Two protons and two neutrons in the 0f7/2 shell with J = 0 and J = 2 pairing: bounds on the lowest I = 7, T = 0 level

Two protons and two neutrons occupy one j = 7/2 orbit, a finite basis of 16 states, as in the simplest model of ⁴⁴Ti on a ⁴⁰Ca core. In MeV,
H = −n₀ − 0.5 n₂,
where n_J counts the pairs of angular momentum J = 0, …, 7 (isospin 1 for even J, 0 for odd). Bound E, the lowest of the two levels with total spin I = 7 and isospin T = 0.

After allowing for any numerical error, bounds are rounded outwards (lower ones down, upper ones up). Gaps and percentages come from the printed numbers.

⟨H⟩ depends only on the mean n_J ≥ 0, so minimizing it under any conditions that every state obeys bounds E from below. There are 4·3/2 = 6 pairs, so E ≥ 6·(−1) = −6. Written as a sum over pairs, T² fixes Y = n₀ + n₂ + n₄ + n₆ at T(T + 1)/2 + 3·4·2/8 = 3. Likewise I² fixes X = 2 n₁ + 6 n₂ + 12 n₃ + 20 n₄ + 30 n₅ + 42 n₆ + 56 n₇ at I(I + 1) + 4·2·j(j + 1) = 56 + 126 = 182. These sum rules give −2.67, at n₀ = 8/3, n₆ = 1/3 and n₇ = 3.

The square of the rank-k multipole operator (k = 2, …, 7) can't be negative. Recoupled into pairs, it is G_k = 4 + 2 Σ R_k(J) n_J ≥ 0, with R_k(J) = −8(−1)^J{7/2 7/2 J; 7/2 7/2 k} (a 6j symbol). The isovector one (k ≥ 1) is G′_k = 12 + 2 (Σ_(J even) − 3 Σ_(J odd)) R_k(J) n_J ≥ 0. The SO(5) quasi-spin Casimir gives n₀ = [(4 − v)(18 − v)/4 + t(t + 1)]/8 at seniority v and reduced isospin t. State counting allows (v, t) = (4, 0), so n₀ = 0.

Of these 14 inequalities the minimum violates five. Each step imposes the violated one that raises the bound most. Only the closest runners-up are named.
1. Imposing n₀ ≤ 0 gives E ≥ −1.50, at n₂ = 3, n₅ = 2/13 and n₇ = 37/13. In its place, G′₁ (which was −7.1) would give −2.00, G₇ (which was −1.3) would give −2.26 and G₅ (which was −1.3) would give −2.50.
2. G′₁ = 12 − (126 n₀ − 354 n₁ + 102 n₂ − 234 n₃ + 46 n₄ − 18 n₅ − 42 n₆ + 294 n₇)/63 is −6.10 there. Imposing G′₁ ≥ 0 gives E ≥ −1.17, at n₂ = 7/3, n₅ = 14/13, n₆ = 2/3 and n₇ = 25/13.
Now all 14 hold. The linear program's multipliers give a certificate, in which no term after the first is negative in this sector. Using Σ n_J = 6,
H = −7/6 + (11/36) n₄ + (5/12) (−n₀) + (7/128) G′₁ − (7/48) (Y − 3) + (1/96) (X − 182) ≥ −7/6.
Leaving out one group at a time, the linear program falls to −2.00 without seniority and to −1.50 without the G′_k, and can spare the even-rank G_k or the odd-rank G_k.

Trial states in this sector bound E from above. One of greatest G₂, with n_J ≈ 0, 0.31, 1.26, 0.74, 0.24, 0.46, 1.50, 1.49, gives E ≤ −0.63. The best I = 7, T = 0 vector in 20 determinants (20 ms), with n_J ≈ 0, 0.18, 1.50, 0.52, 0, 0.97, 1.50, 1.33, gives E ≤ −0.74. The best vector's excess of 0.43 MeV over −1.17 comes from the certificate's terms (multiplier times value in the unrounded state), led by (7/128)·7.62 for G′₁ (97%). The other 3% is rounding.

For O of the form a†a†a† (T1) or a†a†a (T2), the three-body terms of O†O + OO† ≥ 0 cancel, which leaves 37 matrix conditions on the n_J, of size ≤ 8. Another minimum of the linear program violates five, above all T2 at rank 5/2 and isospin 3/2. That one implies 7 n₀ + 152 n₁ + 17 n₂ + 100 n₃ + 31 n₄ + 53 n₅ + 62 n₆ − 81 n₇ ≥ 0, where step 2 has −18, and this cut alone gives −1.13. With all 37, a minimum (uncertified) has n_J ≈ 0, 0.14, 2.12, 0.38, 0.00, 0.44, 0.88, 2.04.
conditions | E ≥ | gap | time
sum rules | −2.67 | 193% | <1 ms
linear program | −1.17 | 43% | 2 ms
+ T1 | −1.17 | 43% | 20 ms
+ T2 | −1.06 | 32% | 70 ms
Gaps to the upper bound are shares of the 1 MeV spread of the pair energies. So −1.06 ≤ E ≤ −0.74 MeV, with the lower bound from the T2 row, whose own certificate isn't printed.

Nearby spins have these numbers of levels, two lower bounds and upper bound.
I | levels | linear program | + T1, T2 | E ≤
3 | 2 | −1.50 | −1.50 | −0.74
4 | 5 | −2.07 | −1.96 | −1.43
5 | 2 | −1.44 | −1.34 | −0.74
6 | 5 | −1.84 | −1.73 | −1.31
7 | 2 | −1.17 | −1.06 | −0.74
8 | 3 | −1.00 | −0.90 | −0.63
9 | 1 | −0.82 | −0.71 | 0.01
10 | 2 | −0.61 | −0.50 | 0.01
A further trial vector, of unrestricted spin, puts the lowest T = 0 level at or below −2.39. Run on all 11 possible spins, listed or not, the linear program proves that it has I = 0, the least bound among the rest being −2.13 at I = 2.